Boundary terms in a cluster bound for the ionic Hubbard model on a chain with four-rings and six sites per cell at n = 1

Spin-½ electrons move on an infinite one-dimensional lattice with sites A, B, C, D, E and F in each cell. Each cell's bonds, with the far end's cell offset in brackets, are of five types:
  α: A–B, D–E
  β: A–C, E–C(1)
  γ: A–D, B–E
  δ: B–F, D–F
  ζ: D–A(1), E–B(1)
Coordination numbers are 4 for A, B, D and E, and 2 for C and F.

  H = −Σ_bonds t T_ij + Σ_sites [(U/2) q_i² + ε q_i],

with T_ij = Σ_σ (c†_iσ c_jσ + h.c.) and q_i = n_i − 1. Here t = 1 and U = 1; ε = 1 on A, E and F; ε = −1 on B, C and D. There is n = 1 electron per site, and e is the ground-state energy per site.

Take the clusters I = A0 D0 E0 F0 A1 and II = B0 D0 E0 B1 C1, with sites numbered 1 to 5 in that order. Sites are named by position, so B1 is site B of cell 1. Which equalities between the means of equivalent operators raise their lower bound on e most, starting from equal weights?

Bounds are rounded outwards (lower ones down, upper ones up). Gaps and percentages come from the printed numbers.

Averaging a ground state over the lattice's symmetries keeps its energy and gives equivalent terms equal means. The equivalent sites are A ~ E and B ~ D. So if a cluster operator h has the same total coefficient, for each type of term, as one cell of H − μ Σ q_i, then 6e = ⟨h⟩, which is at least the lowest level λ of h over all sectors of particle number and Sᶻ. Each bound has its own best μ, and a cluster's means refer to a mixture of the lowest states of h with the right density. Cluster I has the bonds α 23, γ 12, δ 24, ζ 25. Cluster II has the bonds α 23, β 35, γ 13, ζ 34. Equal weights on all their symmetric copies give
  h on I = −(T_12 + T_23 + T_25) − 2 T_24 + 0.25(q_1² + q_2² + q_3² + q_5²) + 0.5 q_4² + 0.5(q_1 + q_3 + q_5) − 0.5 q_2 + q_4 − μ[0.5(q_1 + q_2 + q_3 + q_5) + q_4],
  h on II = −(T_13 + T_23 + T_34) − 2 T_35 + 0.25(q_1² + q_2² + q_3² + q_4²) + 0.5 q_5² + 0.5 q_3 − 0.5(q_1 + q_2 + q_4) − q_5 − μ[0.5(q_1 + q_2 + q_3 + q_4) + q_5],
and, adding the two λ, e ≥ −2.0176 at μ ≈ 0.00. The largest sector has 100 states. Some of the means that should agree are (uncertified)
  q_1² in I 0.872, q_3² in I 0.872, q_5² in I 0.872, q_3² in II 0.499;
  q_1 in I −0.865, q_3 in I −0.865, q_5 in I −0.865, q_3 in II −0.176;
  q_2² in I 0.499, q_1² in II 0.872, q_2² in II 0.872, q_4² in II 0.872;
  q_2 in I 0.176, q_1 in II 0.865, q_2 in II 0.865, q_4 in II 0.865.

Upper bounds come from trial states. Uncorrelated sites, filled at random so as to minimize just the on-site terms, have energy −0.5. A Hartree–Fock state with no appreciable local spins and about equal densities on equivalent sites gives e ≤ −1.5302. Matrix-product states of bond dimension 16, 40 and 100 give e ≤ −1.5203, −1.5338 and −1.5349. A gap is the distance from a lower bound to −1.5349, relative to the energy −0.5 + 1.5349 = 1.0349 gained over the uncorrelated sites.

If operators O₁ and O₂ are equivalent in the lattice, a multiple of O₁ − O₂ may be added to h, and the best one forces ⟨O₁⟩ = ⟨O₂⟩. We write X_ij = Σ_σ (c†_iσ c_jσ + h.c.)(n_i,−σ − ½). For the five types of operator whose means disagree most, among simple ones on up to three orbitals, imposing just the most violated relation gives
  q_3 in II − q_1 in I, with mean 0.689: e ≥ −1.9473;
  q_1 in II − q_2 in I, with mean 0.689: e ≥ −1.9473;
  q_1² in II − q_2² in I, with mean 0.373: e ≥ −1.9767;
  q_5² in I − q_3² in II, with mean 0.373: e ≥ −1.9767;
  X_31 in II − X_12 in I, with mean 0.280: e ≥ −1.9841.
Each step below makes such trials and keeps the best, reoptimizing all coefficients. An arrow is a translation, and ~ another symmetry.
step | O₁ | O₂ | their sites | ⟨O₁⟩, ⟨O₂⟩ before | both after | lower bound | its rise as a share of the starting gap
1 | q_3 in II | q_1 in I | E0 ~ A0 | −0.176, −0.865 | −0.275 | −1.9473 | 15%
2 | q_1 in I | q_5 in I | A0 → A1 | −0.275, −0.833 | −0.340 | −1.9090 | 7.9%
3 | q_1 in I | q_3 in I | A0 ~ E0 | −0.340, −0.869 | −0.420 | −1.8656 | 9.0%
4 | T_12 in I | T_13 in II | A0 D0 ~ B0 E0 | 0.888, 0.687 | 0.782 | −1.8633 | 0.5%
5 | T_25 in I | T_34 in II | D0 A1 ~ E0 B1 | 0.917, 0.668 | 0.782 | −1.8594 | 0.8%
6 | T_23 in I | T_23 in II | D0 E0 → D0 E0 | 0.969, 0.639 | 0.784 | −1.8518 | 1.6%
7 | q_3² in II | q_3² in I | E0 → E0 | 0.562, 0.438 | 0.561 | −1.8473 | 0.9%
8 | q_2 in II | q_2 in I | D0 → D0 | 0.505, 0.183 | 0.185 | −1.8472 | 0.02%
9 | q_1 in II | q_2 in I | B0 ~ D0 | 0.455, 0.185 | 0.222 | −1.8454 | 0.4%
10 | q_4 in II | q_2 in I | B1 ~ D0 | 0.704, 0.222 | 0.308 | −1.8337 | 2.4%
11 | q_2² in I | q_1² in II | D0 ~ B0 | 0.534, 0.370 | 0.528 | −1.8274 | 1.3%
12 | q_3² in II | q_5² in I | E0 ~ A1 | 0.528, 0.376 | 0.522 | −1.8216 | 1.2%

At step 6 the largest mismatch, 0.426 between q_1 in II and q_2 in I, would have gained 0.0007, against 0.0076 for the one kept. Every step only shifts weight between terms that h already had. Rounded to three decimals, the final certificate, at μ = 0.05, adds to h
  1.202(q_3 in II − q_1 in I) + 0.475(q_1 in I − q_5 in I) + 0.475(q_1 in I − q_3 in I) − 0.031(T_12 in I − T_13 in II) + 0.007(T_25 in I − T_34 in II) + 0.007(T_23 in I − T_23 in II) + 0.25(q_3² in II − q_3² in I) + 0.302(q_2 in II − q_2 in I) + 0.525(q_1 in II − q_2 in I) + 0.302(q_4 in II − q_2 in I) + 0.25(q_2² in I − q_1² in II) + 0.25(q_3² in II − q_5² in I).
With 0, 1, 2, … electrons the lowest levels are about 1.73, −2.14, −5.519, −5.519, −5.519, −5.519, −5.42, −5.11, −4.55, −2.08, 0.77 on I; 1.57, −1.42, −3.99, −4.62, −5.11, −5.361, −5.410, −5.410, −5.410, −2.11, 1.93 on II. The proved minima give e ≥ [−5.5192 − 5.4105]/6 ≥ −1.8217. Keeping more decimals of the minima gives −1.8216.

Optimizing the weights of H's terms imposes 15 relations and gives −1.8055. Whole families, with S_i the spin at i, P_ij = c†_i↑ c†_i↓ c_j↓ c_j↑ + h.c., Y_ij = Σ_σ (c†_iσ c_jσ + h.c.)(n_i,−σ − n_j,−σ)², S_ij = ½ c†_i σ c_j + h.c. (σ being the Pauli matrices) and R_kij = c†_k↑ c†_k↓ (c_i↓ c_j↑ + c_j↓ c_i↑) + h.c., add to that:
family | more relations | lower bound | share of that gap closed
+ X_ij | 14 | −1.8053 | 0.1%
+ the families on up to two orbitals together | 55 | −1.8053 | 0.1%
+ the families on up to three orbitals together | 67 | −1.8053 | 0.1%
The single family's largest mismatch at the optimized weights is X_12 in II 0.089 against X_21 in II 0.021.
The families q_i q_j², T_ij, q_i q_j, S_i·S_j, P_ij, Y_ij, q_i² q_j², q_k T_ij, S_k·S_ij, R_kij, q_k² T_ij, q_k S_i·S_j and q_k² S_i·S_j, with 53 relations in all, gain next to nothing alone and have no row. The last row took 2 s from a warm start, and the twelve chosen relations reach 92% of its gain over their starting point.

The gap 0.2704 of the best bound splits among the terms of H by the difference of their uncertified means:
term | coefficient per site | mean in the bound | in the best trial state | part of the gap
q_i² on A and E | 1/6 | 0.5238 | 0.6157 | 0.0153
q_i on A and E | 1/3 | −0.3435 | −0.5194 | −0.0586
q_i² on B and D | 1/6 | 0.5238 | 0.6157 | 0.0153
q_i on B and D | −1/3 | 0.3435 | 0.5194 | −0.0586
q_i² on C | 1/12 | 0.7165 | 0.6705 | −0.0038
q_i on C | −1/6 | 0.6786 | 0.6141 | 0.0108
q_i² on F | 1/12 | 0.7165 | 0.6705 | −0.0038
q_i on F | 1/6 | −0.6786 | −0.6141 | 0.0108
T_ij on α bonds | −1/3 | 0.7724 | 0.4038 | 0.1229
T_ij on β bonds | −1/3 | 1.3075 | 0.9453 | 0.1207
T_ij on γ bonds | −1/3 | 0.7724 | 0.8043 | −0.0106
T_ij on δ bonds | −1/3 | 1.3075 | 0.9453 | 0.1207
T_ij on ζ bonds | −1/3 | 0.7724 | 0.8044 | −0.0107

Result: −1.8053 ≤ e ≤ −1.5349, a gap of 26%. The lower bound comes from adding the family X_ij, by a separate certificate that is not shown.